Three spinless fermions in a triple well, in one dimension

Three spinless fermions (ħ = m = 1) move in the continuum on the whole line, in the potential v(x) = −6/cosh²(x + 2) − 6.5/cosh²(x) − 6.5/cosh²(x − 2). They have the Gaussian repulsion w(r) = 2 exp(−r²). E is the lowest level, and E′ the second level.

Bounds, including those on v, orbital energies and Onsager's cost, are rounded outwards (lower ones down, upper ones up). Tabulated gaps come from the printed numbers.

Cutting the line at ±6 with Neumann conditions can only lower E, and v ≥ −0.009 outside. With one, two or three particles out there, their repulsion dropped and the rest bounded as below, the energy is at least −11.763 − 0.009 = −11.772, −6.294 − 2 × 0.009 = −6.312 or −3 × 0.009 = −0.027. So a lower bound for |x| < 6 holds on the whole line, up to −11.772.

Inside the cuts, orbitals 1 to 7 have energies of at least −6.294, −5.647, −5.181, −3.936, −2.873, −1.843, −0.847. Dropping w gives E ≥ −6.294 − 5.647 − 5.181 = −17.122.

Onsager: w is positive definite, so the three particles with countercharges 0.8, 1 and 0.8 at −2, 0 and 2 have energy ≥ 0, self-terms included. In place of their repulsion, v gains 0.8w(|x + 2|) + w(|x|) + 0.8w(|x − 2|), at a cost of ½(3 + 0.8² + 1² + 0.8²)w(0) + 1.6w(2) + 0.64w(4) ≤ 5.339. The new levels inside the cuts give E ≥ −4.596 − 4.132 − 3.636 − 5.339 = −17.703, worse than dropping w.

A preliminary trial state gives E ≤ −16.63. Bazley's inequality w ≥ P[P(w + c)⁻¹P]⁻¹P − c holds for any projection P and shift c > 0. If P keeps the orbital products with energy under the cutoff −16.63 + 3c, all others stay at or above −16.63, and a finite matrix gives the bound. Projected singly, the pairs in the orbitals (1,2,3), even or odd under exchange, would trade means for harmonic means:
pair | number | ⟨w⟩ | 1/⟨1/(w + 0.2)⟩ − 0.2
(1,2) odd | 1 | 0.514 − 0.294 ≈ 0.220 | 0.088
(1,3) odd | 1 | 0.400 − 0.185 ≈ 0.215 | 0.089
(2,3) odd | 1 | 0.404 − 0.280 ≈ 0.124 | 0.034
First order is about −17.122 + 0.220 + 0.215 + 0.124 ≈ −16.563. The cutoff −16.03 keeps one state and gives −16.892. The best trial state's main configurations in the first eight orbitals have these uncertified weights.
orbitals | energy | in that matrix's lowest state | in the best trial state
(1,2,3) | −6.294 − 5.647 − 5.181 = −17.122 | 1.0000 | 0.9690
(1,3,4) | −6.294 − 5.181 − 3.936 = −15.411 | left out | 0.0169
(1,2,4) | −6.294 − 5.647 − 3.936 = −15.877 | left out | 0.0070
(1,2,5) | −6.294 − 5.647 − 2.873 = −14.814 | left out | 0.0031
(2,3,5) | −5.647 − 5.181 − 2.873 = −13.701 | left out | 0.0012
(3,4,5) | −5.181 − 3.936 − 2.873 = −11.990 | left out | 0.0008
(2,3,7) | −5.647 − 5.181 − 0.847 = −11.675 | left out | 0.0003
all others | – | under 0.0005 | 0.0017

Rayleigh–Ritz with walls at ±6 gives upper bounds, and gaps are relative to w's effect, 0.483.
c | cutoff | Neumann states | lower | upper | gap | time
0.2 | −16.03 | 1 | −16.90 | −16.55 | 72% | 40 ms
0.5 | −15.13 | 3 | −16.78 | −16.60 | 37% | 40 ms
1 | −13.63 | 8 | −16.682 | −16.623 | 12% | 40 ms
2 | −10.63 | 30 | −16.646 | −16.634 | 2.5% | 40 ms
3 | −7.63 | 87 | −16.6397 | −16.6380 | 0.35% | 40 ms
5 | −1.63 | 314 | −16.638654 | −16.638618 | 0.0075% | 80 ms
10 | 13.37 | 1456 | −16.6386319 | −16.6386286 | 0.00068% | 1.3 s
At the fixed cutoff −1.63, c = 0.25 gives −16.639081, c = 2.5 gives −16.638685, c = 5 gives −16.638654 and c = 5.5 gives only the omitted states' −1.63 − 3 × 5.5 = −18.13. Altogether −16.6386319 ≤ E ≤ −16.6386286. Even without w, the enclosures of the orbital energies would leave a gap of 2.0×10⁻⁶.

The same method encloses the other states.
state | bound without w (inside the cuts) | main orbitals and weight | lower | upper | minus E
second level | −15.877 | (1,2,4), 88% | −15.004769 | −15.004757 | [1.6338596, 1.6338749]
third level | −15.411 | (1,3,4), 86% | −14.535679 | −14.535661 | [2.1029496, 2.1029709]

Other repulsions give:
w | E | E′ − E
0.2 exp(−r²) | [−17.06504, −17.06502] | [1.29103, 1.29107]
0.5 exp(−r²) | [−16.98583, −16.98582] | [1.35733, 1.35740]
exp(−r²) | [−16.86183, −16.86182] | [1.46014, 1.46029]
3 exp(−r²) | [−16.44162, −16.44156] | [1.76612, 1.76632]